BH₄⁸⁺ as a trigonal bipyramid: a lower bound from the local energy, built term by term

An electron moves around these fixed nuclei, with positions (x, y, z) in bohr:
  1: charge 5 at (0.018, 0, 0)
  2: charge 1 at (−0.675, 0.4, 0)
  3: charge 1 at (−0.675, −0.4, 0)
  4: charge 1 at (−0.444, 0, 0.656)
  5: charge 1 at (−0.444, 0, −0.656)
E is the ground-state energy. In atomic units, without the constant repulsion between the nuclei, H = −∇²/2 + V, where V is the sum over the nuclei of −(charge)/(distance from the nucleus). Write Δ for ∇².
A variational calculation with many Gaussians gives E ≈ −17.558 (computed). The task is to prove a lower bound without a basis set.

Terms that are alike share a coefficient, and are written as sums:
  Σ is over all the nuclei
  Σ_A is over nucleus 1
  Σ_B is over nuclei 2 and 3
  Σ_C is over nuclei 4 and 5
  Σ_K is over the pairs (1, 2) and (1, 3), 0.80 apart
  Σ_L is over the pairs (1, 4) and (1, 5), 0.80 apart
  Σ_N is over the pairs (2, 4), (2, 5), (3, 4) and (3, 5), 0.80 apart
  Σ_T is over the triple (1, 2, 3)
Inside a sum, a, b and d are the electron's distances from the first, second and third nucleus. So |∇a| = 1 and Δa = 2/a, and c = ∇a·∇b is the cosine of the angle between the directions to the two nuclei. Also r² = x² + y² + z².

The local energy of φ = exp(−S) is
  W = Hφ/φ = V + ΔS/2 − |∇S|²/2.
For any state ψ, integration by parts gives ⟨ψ|H − W|ψ⟩ = ∫|∇ψ − ψ∇φ/φ|²/2 ≥ 0, so E ≥ inf W (Barta's inequality). Here S must be finite inside the region. It may have cusps, but no kink across a surface, which would add a delta function to W. W is concave in the coefficients of S, so optimizing them is a convex problem with one constraint for each configuration, and only a few constraints are active. Adding a multiple of f to S changes W at the rate Δf/2 − ∇S·∇f. It can raise the best bound by at most its coefficient times the sum of these rates, weighted by the active constraints' Lagrange multipliers. Limits are for ε → 0⁺. Where W diverges, the constraint is that its leading coefficient is not negative, and the rates are those of that coefficient. The rates use the printed coefficients. Multipliers and optimized values are only computed. The multipliers add up to 1, apart from those where W diverges, and negligible ones are left out. “Proved” means that W ≥ the bound was verified for all configurations by interval arithmetic on boxes, with 1/r as a coordinate far away, and with each pole bounded through its coefficient. Proved bounds are rounded down, and the gaps and their percentages come from the bounds and E as printed.

Start with S = α Σ_A(a) + β Σ_B(a) + γ Σ_C(a), a product of orbitals on all the nuclei. W's poles at the nuclei must not be negative, so α ≥ 5, β ≥ 1 and γ ≥ 1. But far away all the ∇a are parallel, so |∇S|² tends to at least 81, and the best bound is only −81/2. S needs each cusp only near its own nucleus.

Each new term comes from a scan of simple ones, with additive constants sized from the variational calculation. Every candidate in turn is added, with all the coefficients roughly optimized, and one is picked by how close its bound comes to the computed E, with a penalty for a long formula. The other candidates shown are sampled afterwards, favouring those that gain, but leaving out any that beat it or nearly tie. Pairs of the candidates shown are tried too, though some may be skipped. A pair is kept only if it looks clearly better than those tried that include the term picked and have no tiny coefficient. The search also tries dropping a term that it added earlier, or changing any additive constant in it. These tries are reported only when they are adopted.

Round 1. About 320 candidates are tried for a term δf, including these:
  f = ln(Σ_A(exp(−4a)) + Σ_B(exp(−4a)) + 0.5 Σ_C(exp(−4a))).
  f = Σ_L(ln(a² + b²)), Δf = Σ_L(12/(a² + b²) − 4a²/(a² + b²)² − 4b²/(a² + b²)² − 8abc/(a² + b²)²).
  f = Σ_K(a/(a + b)), Δf = Σ_K(2/(a(a + b)) − 2(2 + c)/(a + b)² − 2a/(b(a + b)²) + 4a(1 + c)/(a + b)³).
  f = ln(Σ_A(exp(−6a)) + 0.7 Σ_B(exp(−6a)) + Σ_C(exp(−6a))).
With all the coefficients optimized again:
  f | best δ | bound
  ln(Σ_A(exp(−4a)) + Σ_B(exp(−4a)) + 0.5 Σ_C(exp(−4a))) | −0.31 | −18.0
  Σ_L(ln(a² + b²)) | no gain (meaning under about 1% of what is left to gain)
  Σ_K(a/(a + b)) | no gain
  ln(Σ_A(exp(−6a)) + 0.7 Σ_B(exp(−6a)) + Σ_C(exp(−6a))) | −0.23 | −18.3
Keep ln(Σ_A(exp(−4a)) + Σ_B(exp(−4a)) + 0.5 Σ_C(exp(−4a))), so that S = α Σ_A(a) + β Σ_B(a) + γ Σ_C(a) + δ ln(Σ_A(exp(−4a)) + Σ_B(exp(−4a)) + 0.5 Σ_C(exp(−4a))).
With δ = −0.31, γ = 0.05, β = 0.04 and α = 3.93, E ≥ −18.05 is proved, which leaves a gap of 0.49 to the computed E.
At the optimum, the active constraints are:
  (1) (−0.02, 0.126, 0.119), 0.18 from nucleus 1: multiplier 0.58
  (2) (−0.77, 0, 0.43), 0.40 from nucleus 4: multiplier 0.31
  (3) (0.11, 0, 0), 0.092 from nucleus 1: multiplier 0.11

Round 2. About 310 candidates are tried for a term ηf, including these:
  f = Σ_C(ln(1 + a)), Δf = Σ_C(2/(a(1 + a)) − 1/(1 + a)²).
  f = Σ_K(a/(a + b)).
  f = ln(Σ(1/(1 + a)⁴)), for which, with m for the sum, ∇m = Σ((−4/(1 + a)⁵)∇a), Δm = Σ(20/(1 + a)⁶ − 8/(a(1 + a)⁵)) and Δf = Δm/m − |∇m|²/m².
  f = Σ_L(a/(1 + b)), Δf = Σ_L(2/(a(1 + b)) − 2a/(b(1 + b)²) − 2c/(1 + b)² + 2a/(1 + b)³).
  f = Σ_B(1/(0.2 + a²)), Δf = Σ_B(8a²/(0.2 + a²)³ − 6/(0.2 + a²)²).
  f = Σ_N(1/(a + b)), Δf = Σ_N(−2/(a(a + b)²) − 2/(b(a + b)²) + 4(1 + c)/(a + b)³).
  f = ln(Σ_A(exp(−5a)) + 2 Σ_B(exp(−5a)) + Σ_C(exp(−5a))).
With all the coefficients optimized again:
  f | rates at (1), (2), (3) | weighted sum | best η | bound
  Σ_C(ln(1 + a)) | 0.92, −1.2, −2.7 | −0.14 | −0.52 | −17.96
  Σ_K(a/(a + b)) | −0.52, −1.1, 7.9 | 0.23 | no gain
  ln(Σ(1/(1 + a)⁴)) | 0.60, 4.5, −9.9 | 0.65 | 0.055 | −18.00
  Σ_L(a/(1 + b)) | 0.79, −3.9, 5.8 | −0.11 | no gain
  Σ_B(1/(0.2 + a²)) | 0.063, 15, 18 | 6.7 | 0.021 | −17.92
  Σ_N(1/(a + b)) | −0.87, 6.7, 10 | 2.7 | 0.040 | −17.95
  ln(Σ_A(exp(−5a)) + 2 Σ_B(exp(−5a)) + Σ_C(exp(−5a))) | 0.41, 11, −23 | 1.1 | 0.36 | −17.85
Keep ln(Σ_A(exp(−5a)) + 2 Σ_B(exp(−5a)) + Σ_C(exp(−5a))), so that S = α Σ_A(a) + β Σ_B(a) + γ Σ_C(a) + δ ln(Σ_A(exp(−4a)) + Σ_B(exp(−4a)) + 0.5 Σ_C(exp(−4a))) + η ln(Σ_A(exp(−5a)) + 2 Σ_B(exp(−5a)) + Σ_C(exp(−5a))).
With η = 0.37, δ = −0.86, γ = 0.09, β = −0.03 and α = 3.66, E ≥ −17.86 is proved, which leaves a gap of 0.30.
At the optimum, the active constraints are:
  (1) (0.028, 0.169, 0), 0.17 from nucleus 1: multiplier 0.77
  (2) (−0.67, 0, 0.63), 0.23 from nucleus 4: multiplier 0.12
  (3) (−0.14, 0, 0.44), 0.37 from nucleus 4: multiplier 0.07
  (4) (−0.24, 0.19, 0), 0.32 from nucleus 1: multiplier 0.04

Round 3. About 310 candidates are tried for a term ζf, including these:
  f = x²/(0.2 + r²)², Δf = 2/(0.2 + r²)² − 28x²/(0.2 + r²)³ + 24r²x²/(0.2 + r²)⁴.
  f = ln(Σ(1/(1 + a))), for which, with m for the sum, ∇m = Σ((−1/(1 + a)²)∇a), Δm = Σ(2/(1 + a)³ − 2/(a(1 + a)²)) and Δf = Δm/m − |∇m|²/m².
  f = y²/√(0.02 + r²), Δf = −7y²/((0.02 + r²)√(0.02 + r²)) + 3r²y²/((0.02 + r²)²√(0.02 + r²)) + 2/√(0.02 + r²).
  f = Σ_T(ln(a + b + d)).
  f = ln(Σ(1/(0.3 + a²))), for which, with m for the sum, ∇m = Σ((−2a/(0.3 + a²)²)∇a), Δm = Σ(8a²/(0.3 + a²)³ − 6/(0.3 + a²)²) and Δf = Δm/m − |∇m|²/m².
With all the coefficients optimized again:
  f | rates at (1), (2), (3), (4) | weighted sum | best ζ | bound
  x²/(0.2 + r²)² | 18, 1.7, 4.3, −18 | 14 | 0.0014 | −17.837
  ln(Σ(1/(1 + a))) | 0.12, 0.87, −0.054, −0.74 | 0.16 | 0.85 | −17.752
  y²/√(0.02 + r²) | −7.7, 1.1, 2.1, −1.1 | −5.7 | −0.0069 | −17.817
  Σ_T(ln(a + b + d)) | −0.33, −3.1, −2.3, 3.7 | −0.64 | −0.11 | −17.811
  ln(Σ(1/(0.3 + a²))) | −0.73, 1.2, −0.66, −2.2 | −0.55 | −0.14 | −17.773
Keep ln(Σ(1/(1 + a))), so that S = α Σ_A(a) + β Σ_B(a) + γ Σ_C(a) + δ ln(Σ_A(exp(−4a)) + Σ_B(exp(−4a)) + 0.5 Σ_C(exp(−4a))) + η ln(Σ_A(exp(−5a)) + 2 Σ_B(exp(−5a)) + Σ_C(exp(−5a))) + ζ ln(Σ(1/(1 + a))).
With ζ = 0.9, η = 0.31, δ = −0.83, γ = 0.185, β = 0.05 and α = 3.72, E ≥ −17.763 is proved, which leaves a gap of 0.21.
At the optimum, the active constraints are:
  (1) (0.011, 0.214, 0), 0.21 from nucleus 1: multiplier 0.66
  (2) (−0.09, 0, 0.43), 0.42 from nucleus 4: multiplier 0.17
  (3) (−0.74, 0, 0.65), 0.30 from nucleus 4: multiplier 0.12
  (4) (−0.24, 0, 0), 0.26 from nucleus 1: multiplier 0.05
  (5) (0.018 + ε, 0, 0), on nucleus 1: εW → α − 3.57δ − 4.51η − 0.31ζ − 5 (to three digits), multiplier 1.1

Round 4. About 300 candidates are tried for a term κf, including these:
  f = Σ_N(ln(0.05 + ab)), Δf = Σ_N(2a/(b(0.05 + ab)) + 2b/(a(0.05 + ab)) + 2c/(0.05 + ab) − a²/(0.05 + ab)² − b²/(0.05 + ab)² − 2abc/(0.05 + ab)²).
  f = ln(Σ_A(exp(−4a)) + Σ_B(exp(−4a)) + 0.2 Σ_C(exp(−4a))).
  f = Σ_K(ln(0.02 + (a − b)²)), Δf = Σ_K(4(a − b)/(a(0.02 + (a − b)²)) − 4(a − b)/(b(0.02 + (a − b)²)) + 4(1 − c)/(0.02 + (a − b)²) + 8(a − b)²(c − 1)/(0.02 + (a − b)²)²).
  f = ln(Σ_A(exp(−5a)) + Σ_B(exp(−5a)) + 0.1 Σ_C(exp(−5a))).
With all the coefficients optimized again:
  f | rates at (1), (2), (3), (4), (5) | weighted sum | best κ | bound
  Σ_N(ln(0.05 + ab)) | −4.0, 6.4, −25, 36, 0 | −2.8 | −0.0047 | −17.742
  ln(Σ_A(exp(−4a)) + Σ_B(exp(−4a)) + 0.2 Σ_C(exp(−4a))) | 2.88, 8.24, 9.90, 1.18, −3.64 | 0.54 | 0.15 | −17.710
  Σ_K(ln(0.02 + (a − b)²)) | −4.2, 2.9, −38, 18, −4.8 | −11 | −0.0020 | −17.736
  ln(Σ_A(exp(−5a)) + Σ_B(exp(−5a)) + 0.1 Σ_C(exp(−5a))) | 3.39, 12.6, 13.7, 4.17, −4.81 | 0.94 | 0.089 | −17.700
Keep ln(Σ_A(exp(−5a)) + Σ_B(exp(−5a)) + 0.1 Σ_C(exp(−5a))), so that S = α Σ_A(a) + β Σ_B(a) + γ Σ_C(a) + δ ln(Σ_A(exp(−4a)) + Σ_B(exp(−4a)) + 0.5 Σ_C(exp(−4a))) + η ln(Σ_A(exp(−5a)) + 2 Σ_B(exp(−5a)) + Σ_C(exp(−5a))) + ζ ln(Σ(1/(1 + a))) + κ ln(Σ_A(exp(−5a)) + Σ_B(exp(−5a)) + 0.1 Σ_C(exp(−5a))).
With κ = 0.09, ζ = 0.95, η = 0.37, δ = −0.994, γ = 0.147, β = 0.064 and α = 3.852, E ≥ −17.705 is proved, which leaves a gap of 0.15.
At the optimum, the active constraints are:
  (1) (0.018, 0.124, 0.108), 0.16 from nucleus 1: multiplier 0.69
  (2) (−0.72, 0, 0.63), 0.28 from nucleus 4: multiplier 0.13
  (3) (−0.27, 0.25, 0), 0.38 from nucleus 1: multiplier 0.1
  (4) (−0.11, 0, 0.4), 0.42 from nuclei 1 and 4: multiplier 0.05
  (5) (1/ε, 0, 0.1/ε), far away: multiplier 0.03
  (6) (0.018 + ε, 0, 0), on nucleus 1: εW → α − 3.57δ − 4.51η − 0.31ζ − 4.81κ − 5 (to three digits), multiplier 0.21

Round 5. About 290 candidates are tried for a term νf, including these:
  f = x²/(0.2 + r²), Δf = 2/(0.2 + r²) − 14x²/(0.2 + r²)² + 8r²x²/(0.2 + r²)³.
  f = ln(Σ_A(exp(−2.5a)) + Σ_B(exp(−2.5a)) + 1.5 Σ_C(exp(−2.5a))).
  f = Σ_L(a/(a + b)), Δf = Σ_L(2/(a(a + b)) − 2(2 + c)/(a + b)² − 2a/(b(a + b)²) + 4a(1 + c)/(a + b)³).
  f = Σ_N(1/(a² + b²)), Δf = Σ_N(−12/(a² + b²)² + 8a²/(a² + b²)³ + 8b²/(a² + b²)³ + 16abc/(a² + b²)³).
  f = z²/(0.05 + r²)², Δf = 2/(0.05 + r²)² − 28z²/(0.05 + r²)³ + 24r²z²/(0.05 + r²)⁴.
With all the coefficients optimized again:
  f | rates at (1), (2), (3), (4), (5), (6) | weighted sum | best ν | bound
  x²/(0.2 + r²) | 4.3, −1.7, −3.4, 2.0, 0, 0 | 2.5 | 0.0085 | −17.683
  ln(Σ_A(exp(−2.5a)) + Σ_B(exp(−2.5a)) + 1.5 Σ_C(exp(−2.5a))) | −0.40, 3.3, −0.94, −1.4, 15, −1.5 | 0.12 | 0.051 | −17.697
  Σ_L(a/(a + b)) | 0.042, −0.59, −3.3, −5.7, 0, 2.5 | −0.14 | no gain
  Σ_N(1/(a² + b²)) | 5.9, 26, −15, 2.2, 0, 0 | 6.1 | 0.0054 | −17.674
  z²/(0.05 + r²)² | −110, 4.1, 29, −9.5, 0, 0 | −73 | no gain
Keep Σ_N(1/(a² + b²)), so that S = α Σ_A(a) + β Σ_B(a) + γ Σ_C(a) + δ ln(Σ_A(exp(−4a)) + Σ_B(exp(−4a)) + 0.5 Σ_C(exp(−4a))) + η ln(Σ_A(exp(−5a)) + 2 Σ_B(exp(−5a)) + Σ_C(exp(−5a))) + ζ ln(Σ(1/(1 + a))) + κ ln(Σ_A(exp(−5a)) + Σ_B(exp(−5a)) + 0.1 Σ_C(exp(−5a))) + ν Σ_N(1/(a² + b²)).
With ν = 0.005, κ = 0.09, ζ = 0.88, η = 0.34, δ = −0.937, γ = 0.15, β = 0.074 and α = 3.899, E ≥ −17.679 is proved, which leaves a gap of 0.12.

In all, S = 3.899 Σ_A(a) + 0.074 Σ_B(a) + 0.15 Σ_C(a) − 0.937 ln(Σ_A(exp(−4a)) + Σ_B(exp(−4a)) + 0.5 Σ_C(exp(−4a))) + 0.34 ln(Σ_A(exp(−5a)) + 2 Σ_B(exp(−5a)) + Σ_C(exp(−5a))) + 0.88 ln(Σ(1/(1 + a))) + 0.09 ln(Σ_A(exp(−5a)) + Σ_B(exp(−5a)) + 0.1 Σ_C(exp(−5a))) + 0.005 Σ_N(1/(a² + b²))
gives E ≥ −17.679. The gap is 0.69% of the binding energy, −E.